Two equal rooms joined by one door

The hard box 0 < x < 14, 0 < y < 6 has a thin hard wall at x = 7, open for 1 < y < 3. Bound the lowest levels of the continuum −∇².

Bounds, including those on the lowest level's shift, are rounded outwards (lower ones down, upper ones up). Gaps and the shift come from the printed numbers.

Without the wall, the first levels are 29π²/882 = 0.3245 and 85π²/1764 = 0.475576. With the door shut, the first is 85π²/1764 = 0.475576. At energy E, the mode sin qy with q = mπ/6 has κ = √(q² − E), and with unit value at the wall and zero at both ends, its slope drops there by D = 2κ coth 7κ.

Weinstein's method lowers the levels by relaxing ψ = 0 on the wall to the single condition ∫gψ dy = 0. Take g = 1 on (0, 0.75), 7 on (0.75, 1), 12 on (3, 3.25) and 2 on (3.25, 6), so that G = ∫g sin qy dy = [1 + 6 cos(3q/4) − 7 cos(q) + 12 cos(3q) − 10 cos(13q/4) − 2 cos(6q)]/q. At E = 0.445:

m | κ | D | G | G²/D ≤
1 | 0.41333i | −3.261 | 7.231 | −16.03
2 | 0.807232 | 1.615 | −2.481 | 3.82
3 | 1.422 | 2.844 | 0.935 | 0.31
4 | 1.9853 | 3.971 | 2.788 | 1.96
5 | 2.5316 | 5.063 | 4.910 | 4.77
6 | 3.070 | 6.140 | −1.010 | 0.17
7 | 3.604 | 7.208 | −1.204 | 0.21
8 | 4.1353 | 8.271 | 0.836 | 0.09
9 | 4.665 | 9.330 | 1.421 | 0.22
10 | 5.193 | 10.39 | −3.467 | 1.16

The later terms add at most 3.26, for a total of at most −0.06. A negative total means that the constraint removes the one level below E, so λ₁ ≥ 0.445. From above, let ψ solve −∇²ψ = Eψ in each room. Across the door it is piecewise linear, with 0 at the ends and 5 at 1.5, 6 at 2 and 6 at 2.5. Its transform is F = [−10 sin(q) + 8 sin(3q/2) + 2 sin(2q) + 12 sin(5q/2) − 12 sin(3q)]/q². At E = 0.454:

m | κ | D | F | F²D ≤
1 | 0.42408i | −4.853 | 7.222 | −253.1
2 | 0.8016 | 1.603 | 6.449 | 66.7
3 | 1.419 | 2.838 | −0.336 | 0.4
4 | 1.983 | 3.966 | −4.738 | 89.1
5 | 2.530 | 5.060 | −3.105 | 48.8
6 | 3.0685 | 6.137 | 0.405 | 1.1
7 | 3.6027 | 7.205 | 1.205 | 10.5
9 | 4.664 | 9.328 | −0.217 | 0.5
10 | 5.192 | 10.38 | 0.763 | 6.1
11 | 5.720 | 11.44 | 0.980 | 11.0

The modes that the table skips have F = 0. The later terms add at most 14.1, for a total of at most −4.8. This has the sign of ∫|∇ψ|² − Eψ², so λ₁ ≤ 0.454. With several functions of each kind the sums become matrices, whose negative eigenvalues count the levels. The first row below starts afresh, with a constant g on each piece of wall and a single hat function in each door, and later rows subdivide these, most finely near the wall's tips. Levels that the first row already fixes to within 0.05% are left out.

functions g, ψ | λ₁ | λ₃ | λ₅ | λ₁'s gap/shift | time
2, 1 | 0.430 to 0.458 | 0.884 to 0.997 | 1.268 to 1.284 | 111% | 80 ms
7, 5 | 0.4484 to 0.4520 | 0.956 to 0.971 | 1.276 to 1.280 | 14% | 0.1 s
14, 9 | 0.44988 to 0.45075 | 0.9619 to 0.9658 | 1.278 to 1.279 | 3.5% | 0.2 s
29, 19 | 0.450283 to 0.450358 | 0.9636 to 0.9640 | 1.278 to 1.279 | 0.30% | 0.3 s

The shift of λ₁ from the shut room is 0.02521 to 0.02530, and the table divides by the first. This shift is also the splitting from the lowest odd state, since that ignores the door.